Seven quantum particles joined as a network of 12 bonds: bounds from springs

Seven distinguishable particles of mass 1, except that number 7 has mass 4, move in the one-dimensional continuum at zero total momentum. They are bonded along 12, 16, 17, 23, 27, 34, 37, 45, 47, 56, 57, 67, and H = Σpᵢ²/2mᵢ + Σ_bonds v(r), with ħ = 1. Bound the ground-state energy E for v = ln r and v = r.

Bounds are rounded outwards (lower ones down, upper ones up), and the constants in their formulas in the safe direction. Percentages come from the printed numbers.

If the kinetic energy is at least Σap², with each p conjugate to its bond, then E is at least the sum of the lowest levels e(a) of ap² + v. The naive split divides each particle's 1/2m equally among its bonds. Any springs kr²/2 on the bonds give a split that wastes nothing: if their ground state has ⟨r²⟩ = (1/2)D on a bond, then a = kD²/2 and p = Σₗ⟨rₗ·r⟩pₗ/⟨r²⟩ (optimized Hall–Post). In the tables D, a and e are rounded down in turn, and sums count each bond of a row. For k = 1 the normal modes' z = ω² solve (z − 2)²(2z − 5)(z − 4)²(z − 5) = 0, and are 2, 2, 2.50, 4, 4, 5, so Σω = ΣD ≈ 10.65.
bonds | naive a | D | a
12, 16, 23, 34, 45, 56 | 1/6 + 1/6 = 1/3 | 1.03384 | 0.53441
17, 27, 37, 47, 57, 67 | 1/6 + 1/48 = 3/16 | 0.74042 | 0.27411

For v = ln r, scaling gives e(a) ≥ −0.529838 + (ln a)/2. The best springs obey k ∝ 1/D, solved by iteration (0.05 s) and rounded.
bond | naive e | e at k = 1 | tuned k | D | a | e
12 (×6) | −1.0792 | −0.8432 | 0.68 | 1.1763 | 0.4704 | −0.9070
17 (×6) | −1.3669 | −1.1770 | 1 | 0.7982 | 0.3185 | −1.1020
Summing over bonds gives E ≥ −14.6766 (naive), −12.1212 (k = 1) and −12.0540 (tuned k). Parabolas α + 6.26 kr²/2 that touch v lie above it, so envelope theory gives Σα + (1/2)Σω ≤ −15.8480 + 4.7947 × √6.26, and E ≤ −3.8516. A Gaussian with variances sD has ⟨H⟩ ≤ 1.1987/s + 6 ln s − 7.8107, so E ≤ −11.4738 at s = 0.2. Write it as exp(−ρ²/4s). Any function of this hyperradius ρ sees at most −0.79914∇² + 12 ln ρ − 17.506 in 6 dimensions, the operator that reproduces those terms, so E ≤ −11.6282.
Thus −12.0540 ≤ E ≤ −11.6282. Relative to ⟨T⟩ = 6, the three splits fall short by 51%, 8.2% and 7.1%, and the envelope misses by 130%. Tuning the springs closes 14% of the gap left at k = 1.

For v = r, scaling gives e(a) ≥ 1.01879 a^(1/3). The best springs obey k ∝ 1/√D, solved by iteration (0.06 s) and rounded.
bond | naive e | e at k = 1 | tuned k | D | a | e
12 (×6) | 0.7063 | 0.82675 | 0.84 | 1.09801 | 0.50636 | 0.81202
17 (×6) | 0.5831 | 0.66179 | 1 | 0.76674 | 0.29394 | 0.67738
Summing over bonds gives E ≥ 7.7364 (naive), 8.93124 (k = 1) and 8.93640 (tuned k). Parabolas α + 1.89 kr²/2 that touch v lie above it, so envelope theory gives Σα + (1/2)Σω ≤ 3.4770 + 5.0673 × √1.89, and E ≤ 10.4434. A Gaussian with variances sD has ⟨H⟩ ≤ 1.2669/s + 9.2084 √s, so E ≤ 8.9841 at s = 0.423. Functions of its hyperradius see at most −0.84460∇² + 3.9186 ρ in 6 dimensions, so E ≤ 8.9692.
Thus 8.93640 ≤ E ≤ 8.9692. Relative to the best upper bound, the three splits fall short by 14%, 0.42% and 0.37%, and the envelope misses by 16%. Tuning the springs closes 14% of the gap left at k = 1.